Bounds on the spin states of a ligand-bridged pair of ions of spin 1 and 3/2, with a hole

The cluster has six orbitals and six electrons, with model parameters in eV:
- ion A: orbitals d₁ and d₂ at ε = −8; U = 6, J = 1
- ligand L: orbital p at ε = −4; U = 4
- ion B: orbitals d₁, d₂ and d₃ at ε = −12; U = 6, J = 1
Each atom has Σ εᵢnᵢ + U Σ nᵢ↑nᵢ↓, plus Kanamori's (U − 5J/2)nᵢnⱼ − 2J Sᵢ·Sⱼ + J(c†ᵢ↑c†ᵢ↓cⱼ↓cⱼ↑ + h.c.) for each pair of its orbitals. The hopping −t Σσ (c†ᵢσ cⱼσ + h.c.) has t = 0.6 for A(d₁)–L(p) and B(d₁)–L(p).

E(S) is this finite model's lowest energy with total spin S, measured from −44 eV, the rounded minimum without hopping. Which spin is lowest, and how much of the Hilbert space does a proof need?

Bounds are rounded outwards (lower ones down, upper ones up, after a tiny safety margin that can shift even round values). Differences and percentages come from the printed numbers.

Write n(s) for an atom with n electrons and spin s. The atomic multiplets used below are
- A: 1(1/2) at −8; 2(1) at −13; 2(0) at −11; 3(1/2) at −11
- L: 0(0) at 0; 1(1/2) at −4; 2(0) at −4
- B: 2(1) at −21; 2(0) at −19; 3(3/2) at −27; 3(1/2) at −24; 4(1) at −25; 4(0) at −23

Sort the states of spin S into classes by the multiplet on each atom. If a state's parts have lengths xₖ, then ⟨H⟩ ≥ Σ fₖxₖ² − 2Σ τₖₗxₖxₗ, where fₖ is class k's atomic energy and τₖₗ, for l < k, is the norm of the hopping between two classes. So this comparison matrix's lowest eigenvalue bounds E(S) from below. H also conserves the parity of the electron count in each of {A(d₁), L(p), B(d₁)}, A(d₂), B(d₂) and B(d₃), so each parity sector can have its own matrix, and E(S) is at least the least of their bounds. Numerically a lowest state lies in (odd, odd, odd, odd) for S = 0 and 2. There the matrix has 13 classes for S = 0 and nine classes for S = 2.

class | A L B | f | τ to earlier rows, S = 0 | τ to earlier rows, S = 2 | x² at the bound, S = 2 | true weight
1 | 2(1) 1(1/2) 3(3/2) | 0 | – | – | 0.939 | 0.946
2 | 2(0) 1(1/2) 3(3/2) | 2 | no such state | – | 0.002 | 0.002
3 | 2(1) 1(1/2) 3(1/2) | 3 | – | – | 0.001 | 0.0009
4 | 1(1/2) 2(0) 3(3/2) | 5 | no such state | 0.735 to 1, 0.424 to 2 | 0.019 | 0.018
5 | 2(0) 1(1/2) 3(1/2) | 5 | – | no such state | – | –
6 | 2(1) 0(0) 4(1) | 6 | 0.693 to 1, 0.490 to 3 | 0.693 to 1, 0.490 to 3 | 0.012 | 0.010
7 | 2(1) 2(0) 2(1) | 6 | 0.693 to 1, 0.490 to 3 | 0.693 to 1, 0.490 to 3 | 0.012 | 0.010
8 | 3(1/2) 0(0) 3(3/2) | 6 | no such state | 0.735 to 1, 0.424 to 2 | 0.014 | 0.012
9 | 1(1/2) 1(1/2) 4(1) | 7 | 0.600 to 6 | 0.600 to 4, 0.600 to 6 | 0.0004 | 0.0004
10 | 1(1/2) 2(0) 3(1/2) | 8 | 0.735 to 3, 0.424 to 5, 0.600 to 9 | no such state | – | –
11 | 3(1/2) 1(1/2) 2(1) | 8 | 0.600 to 7 | 0.600 to 7, 0.600 to 8 | 0.0003 | 0.0002
12 | 1(1/2) 1(1/2) 4(0) | 9 | 0.600 to 10 | no such state | – | –
13 | 3(1/2) 0(0) 3(1/2) | 9 | 0.735 to 3, 0.424 to 5, 0.600 to 11 | no such state | – | –
14 | 2(0) 0(0) 4(0) | 10 | 0.849 to 5, 0.600 to 12 | no such state | – | –
15 | 2(0) 2(0) 2(0) | 10 | 0.849 to 5 | no such state | – | –
16 | 3(1/2) 1(1/2) 2(0) | 10 | 0.600 to 13, 0.600 to 15 | no such state | – | –

With their entries unrounded, the matrices' lowest eigenvalues are at least −0.162 and −0.352. Next, keep all states below a cut in f. Alone they give an upper bound. Keeping their coupling to the rest, whose own block is replaced by floors from its comparison matrix, gives a lower bound. For S = 2 the cuts keep 2, 4, 15 and 35 of 35 states. The last row is a verified diagonalization, and the others took 0.5 s in all.

method | E(0) | E(1) | E(2) | E(3)
classes by charge alone | ≥ −0.398 | ≥ −0.480 | ≥ −0.473 | ≥ −0.001
classes by multiplet | ≥ −0.164 | ≥ −0.358 | ≥ −0.356 | ≥ −0.001
classes by multiplet and parity | ≥ −0.162 | ≥ −0.353 | ≥ −0.352 | ≥ −0.001
cut at 1 eV | [−0.162, 0.001] | [−0.353, 0.001] | [−0.352, 0.001] | [−0.001, 0.001]
cut at 3 eV | [−0.162, 0.001] | [−0.353, 0.001] | [−0.352, 0.001] | [−0.001, 0.001]
cut at 6 eV | [−0.162, 0.001] | [−0.262, −0.107] | [−0.310, −0.107] | [−0.001, 0.001]
cut at 10 eV | [−0.162, −0.161] | [−0.254, −0.253] | [−0.304, −0.303] | [−0.001, 0.001]
all states | [−0.1613, −0.1612] | [−0.2534, −0.2533] | [−0.3031, −0.3030] | [−0.0001, 0.0001]

For S = 2 the multiplet bound in the sector shown misses the last row's upper end by 0.049 eV, or 16% of |E(2)|, which measures the gain from hopping. Making the true state's couplings between classes all negative changes nothing, so the slack comes from its parts not attaining the norms and floors. The ground state is a quintet, and the triplet is 49.6 to 49.8 meV higher. Given its upper bound, the rows down to the cut at 6 eV already exclude the other spins shown.

With every hopping scaled, the bound by multiplet and parity and a numerical eigenvector give these brackets.

factor | E(0) | E(1) | E(2) | E(3) | width/|E(2)|
0.25 | [−0.01001, −0.01000] | [−0.0224, −0.0158] | [−0.0224, −0.0191] | [−0.00001, 0.00001] | 17%
0.5 | [−0.04009, −0.04008] | [−0.090, −0.063] | [−0.090, −0.076] | [−0.00001, 0.00001] | 18%
1.5 | [−0.36624, −0.36619] | [−0.776, −0.565] | [−0.768, −0.668] | [−0.00001, 0.00001] | 15%
2 | [−0.65870, −0.65838] | [−1.340, −0.990] | [−1.308, −1.151] | [−0.00001, 0.00001] | 14%